A conformal image of the disc, of degree 13 and with twofold symmetry

The region is the image of |z| < 1 under f = z + 2z³/9 + z⁵/15 + z⁷/21 + z⁹/27 + z¹¹/33 + z¹³/39. Bound the lowest eigenvalue λ of the continuum −∇² with a hard wall.

Bounds are rounded outwards (lower ones down, upper ones up). Gaps and percentages come from the printed bounds.

Here f′ = 1 + 2z²/3 + z⁴/3 + z⁶/3 + z⁸/3 + z¹⁰/3 + z¹²/3. As (1 − z²)f′ = 1 − z²/3 − z⁴/3 − z¹⁴/3 has a positive real part, f is close-to-convex and so one-to-one (Kaplan). Pulled back to the disc, with z = r exp(iθ), the problem is −∇²ψ = λ|f′|²ψ. The area is π(1 + 4/27 + 1/45 + 1/63 + 1/81 + 1/99 + 1/117) ≤ 1.21724π, so with j = 2.4048255…, Faber–Krahn gives λ ≥ j²/1.21724 ≥ 4.751. The trial state 1 − r² gives λ ≤ 1/(1/6 + 1/135 + 1/1890 + 1/4536 + 1/8910 + 1/15444 + 1/24570) ≤ 5.713. The torsion function solves −∇²w₁ = |f′|² term by term:

source | term of w₁ | ∫source×w₁/π
1 | (1 − r²)/4 | 0.13635
4r⁴/9 | (1 − r⁶)/81 | 0.01042
r⁸/9 | (1 − r¹⁰)/900 | 0.00106
r¹²/9 | (1 − r¹⁴)/1764 | 0.00057
r¹⁶/9 | (1 − r¹⁸)/2916 | 0.00036
r²⁰/9 | (1 − r²²)/4356 | 0.00025
r²⁴/9 | (1 − r²⁶)/6084 | 0.00018
4r²/3 × cos 2θ | (r² − r⁴)/9 × cos 2θ | 0.00751
4r⁶/9 × cos 2θ | (r² − r⁸)/135 × cos 2θ | 0.00103
2r¹⁰/9 × cos 2θ | (r² − r¹²)/630 × cos 2θ | 0.00028
2r¹⁴/9 × cos 2θ | (r² − r¹⁶)/1134 × cos 2θ | 0.00018
2r¹⁸/9 × cos 2θ | (r² − r²⁰)/1782 × cos 2θ | 0.00012
2r²²/9 × cos 2θ | (r² − r²⁴)/2574 × cos 2θ | 0.00009
2r⁴/3 × cos 4θ | (r⁴ − r⁶)/30 × cos 4θ | 0.00059
4r⁸/9 × cos 4θ | (r⁴ − r¹⁰)/189 × cos 4θ | 0.00022
2r¹²/9 × cos 4θ | (r⁴ − r¹⁴)/810 × cos 4θ | 0.00007
2r¹⁶/9 × cos 4θ | (r⁴ − r¹⁸)/1386 × cos 4θ | 0.00005
2r²⁰/9 × cos 4θ | (r⁴ − r²²)/2106 × cos 4θ | 0.00004
2r⁶/3 × cos 6θ | (r⁶ − r⁸)/42 × cos 6θ | 0.00024
4r¹⁰/9 × cos 6θ | (r⁶ − r¹²)/243 × cos 6θ | 0.00010
2r¹⁴/9 × cos 6θ | (r⁶ − r¹⁶)/990 × cos 6θ | 0.00003
2r¹⁸/9 × cos 6θ | (r⁶ − r²⁰)/1638 × cos 6θ | 0.00003
2r⁸/3 × cos 8θ | (r⁸ − r¹⁰)/54 × cos 8θ | 0.00011
4r¹²/9 × cos 8θ | (r⁸ − r¹⁴)/297 × cos 8θ | 0.00005
2r¹⁶/9 × cos 8θ | (r⁸ − r¹⁸)/1170 × cos 8θ | 0.00002
2r¹⁰/3 × cos 10θ | (r¹⁰ − r¹²)/66 × cos 10θ | 0.00006
4r¹⁴/9 × cos 10θ | (r¹⁰ − r¹⁶)/351 × cos 10θ | 0.00003
2r¹²/3 × cos 12θ | (r¹² − r¹⁴)/78 × cos 12θ | 0.00002

The last column adds up to m₁ ≤ 0.16006. The disc with the same torsional rigidity πm₁ has a lower level (Kohler-Jobin), so λ ≥ j²/√(8m₁) ≥ 5.1107. Iterate −∇²wₙ₊₁ = |f′|²wₙ exactly, with mₙ = ∫|f′|²wₙ/π and m₀ = area/π. Then wₙ has the energy m₂ₙ₋₁/m₂ₙ, an upper bound, and the variance m₂ₙ₋₂/m₂ₙ − (m₂ₙ₋₁/m₂ₙ)². From below, Payne–Rayner's (∫ψ)² ≥ (4π/λ)∫ψ² gives λ²ⁿ⁺¹ ≥ 4/m₂ₙ, and Temple can use λ₂ ≥ 9.5, twice Faber–Krahn's bound (Krahn–Szegő).

n | m₂ₙ₋₁ | m₂ₙ | variance | Payne–Rayner | Temple | upper | Temple's gap/upper | time so far
1 | 0.160060 | 0.0282106 | 10.957 | 5.2145 | 2.810 | 5.674 | 50% | 9 ms
2 | 0.00515144 | 0.000947524 | 0.215 | 5.3099 | 5.383 | 5.4368 | 0.99% | 60 ms
3 | 0.000174598 | 3.21891×10⁻⁵ | 0.015 | 5.3427 | 5.4205 | 5.4242 | 0.068% | 0.2 s

The best mixtures of the first two, three and four iterates put λ in [5.398, 5.427], [5.42262, 5.42304] and [5.423003, 5.423006]. Against the last upper bound, Faber–Krahn is 12% too low, and Kohler-Jobin 5.8%.